The Hartree–Fock weight in quintet VF, from energy moments

VF has a bond of 1.79 Å, with z pointing from V to F. Ĥ is the Coulomb Hamiltonian of 12 electrons (20 more are frozen) in 10 orbitals: 7σ² 8σ² 3π⁴ 9σ¹ 4π¹ 1δ² of Hartree–Fock (ROHF) in def2-TZVP, and the 2 virtual combinations closest to the MINAO space. The open π shell mixes σ with δ, and labels give the larger part. Its rounded integrals define a finite-basis problem, not the continuum one. Energies are in mEh, with totals counted from E(ROHF) = −1042.424 Eh. The spin-averaged Fock levels are 7σ −1463 (94% on F), 8σ −592 (94% on F), 3π −569/−562, 9σ −109 (99% on V), 4π −85/229, 1δ −80/−75 and 10σ 264 (94% on V). Percentages are uncertified weights of orbitals on atoms and, below, of vectors in excitations i → a of the ROHF determinant (only the largest are listed).

ψ is the lowest of 2060 ⁵B₁ states (in C₂v), with energy E₀. Bound w = |⟨Φ|ψ⟩|², for the ROHF determinant Φ, from its Lanczos coefficients a_k (diagonal) and b_k, which encode its energy moments, and a sharp floor under the second level. Bounds are rounded outwards. Widths are taken from the printed bounds; other table entries, intermediate steps and diagnostics use unrounded values.

As exceptions, (V/D)², the share of the variance and the share of the slack come from the printed numbers.

The second ⁵B₁ level (93% 1δ → 10σ), rounded down, is β = 61. A verified Cholesky factorization of Ĥ − β plus a rank-one term proves that only ψ lies below it (this step needs the whole matrix, and is not timed below). So w is Φ's whole weight below 61. These are the heaviest excitations in ψ, each with the norm V and mean energy D of its part of ĤΦ, and the first-order weight (V/D)² (all uncertified):
excitation | coupling V | energy D | (V/D)² | weight in ψ
1δ → 10σ | 12 | 86 | 0.019 | 0.023
8σ 3π → 4π 10σ | 52 | 1838 | 0.00080 | 0.0012
8σ → 10σ | 11 | 534 | 0.00042 | 0.00097
3π → 4π | 9 | 511 | 0.00031 | 0.00093
8σ² → 10σ² | 34 | 1887 | 0.00032 | 0.00043

Their V² make up 57% of the variance, b₁² = 85.61². With a₁ = 0, Cantelli's inequality gives w ≥ 61²/(61² + 85.61²) ≈ 0.336. Next, a₂ = 2010.62, so the Ritz values are 1005.31 ∓ √(1005.31² + 85.61²) = −3.64 and 2014.26. As E₀ is below the first, averaging (Ĥ − 2014.26)² in Φ gives w ≤ (85.61² + 2014.26²)/2017.90² ≈ 0.999 (Gauss). For the other side, the pivots of the Lanczos matrix minus β start from d₁ = −61, with d₂ = 2010.62 − 61 + 85.61²/61 = 2069.8. Closing the chain with a* = β + b₂²/d₂ = 61 + 1008.90²/2069.8 = 552.8 makes β an eigenvalue, with the levels −26.3, 61 and 2528.7 (Gauss–Radau) and the lowest eigenvector (1, −0.3068, 0.5346). No spectrum with these moments has less weight below β (Chebyshev–Markov–Stieltjes), so w ≥ 1/(1 + 0.3068² + 0.5346²) ≈ 0.724.

Repeating this for 10 steps (24 ms to find a_k and b_k), the lowest levels also enclose E₀ (Lehmann, Ritz). The last column uses the uncertified w = 0.97221:
k | a_k | b_k | d_k | a* | E₀ ≥ | E₀ ≤ | w ≥ | w ≤ | width/(1 − w)
1 | 0 | 86 | −61 | −59 | −120.2 | 0 | 0.336 | 1 | 24
2 | 2011 | 1009 | 2070 | 553 | −26.3 | −3.6 | 0.724 | 0.999 | 9.9
3 | 3070 | 1879 | 2517 | 1464 | −13.3 | −4.3 | 0.864 | 0.998 | 4.8
4 | 4072 | 2818 | 2608 | 3105 | −10.3 | −4.7 | 0.905 | 0.997 | 3.3
5 | 5496 | 2866 | 2391 | 3497 | −9.3 | −5.1 | 0.921 | 0.995 | 2.7
6 | 7647 | 2656 | 4150 | 1761 | −7.9 | −5.4 | 0.943 | 0.993 | 1.8
7 | 6122 | 4148 | 4361 | 4006 | −7.3 | −5.5 | 0.955 | 0.992 | 1.3
8 | 8072 | 4412 | 4066 | 4848 | −6.9 | −5.6 | 0.962 | 0.991 | 1.0
9 | 8371 | 4448 | 3523 | 5675 | −6.8 | −5.7 | 0.965 | 0.990 | 0.90
10 | 8452 | 3759 | 2776 | 5151 | −6.69 | −5.89 | 0.966 | 0.988 | 0.79

At k = 3, 81% of the slack is in the lower bound, whose spectrum puts 0.13 at 61. The true second level has 0.018, and the heaviest excited levels have 0.018 at 62 (93% 1δ → 10σ), 0.0049 at 101 (97% 1δ → 10σ) and 0.00098 at 458 (72% 8σ → 10σ), uncertified. Lowering β to 27 or 7 would leave w ≥ 0.604 or 0.162. Knowing E₀ = −6.49 would give Eckart's w ≥ 61/67.49 ≈ 0.903, and Gordon's w ≤ 1/(1 + (6.49/85.61)²) ≈ 0.995, and then [0.953, 0.990] at k = 2, [0.961, 0.986] at k = 3 and [0.964, 0.983] at k = 4.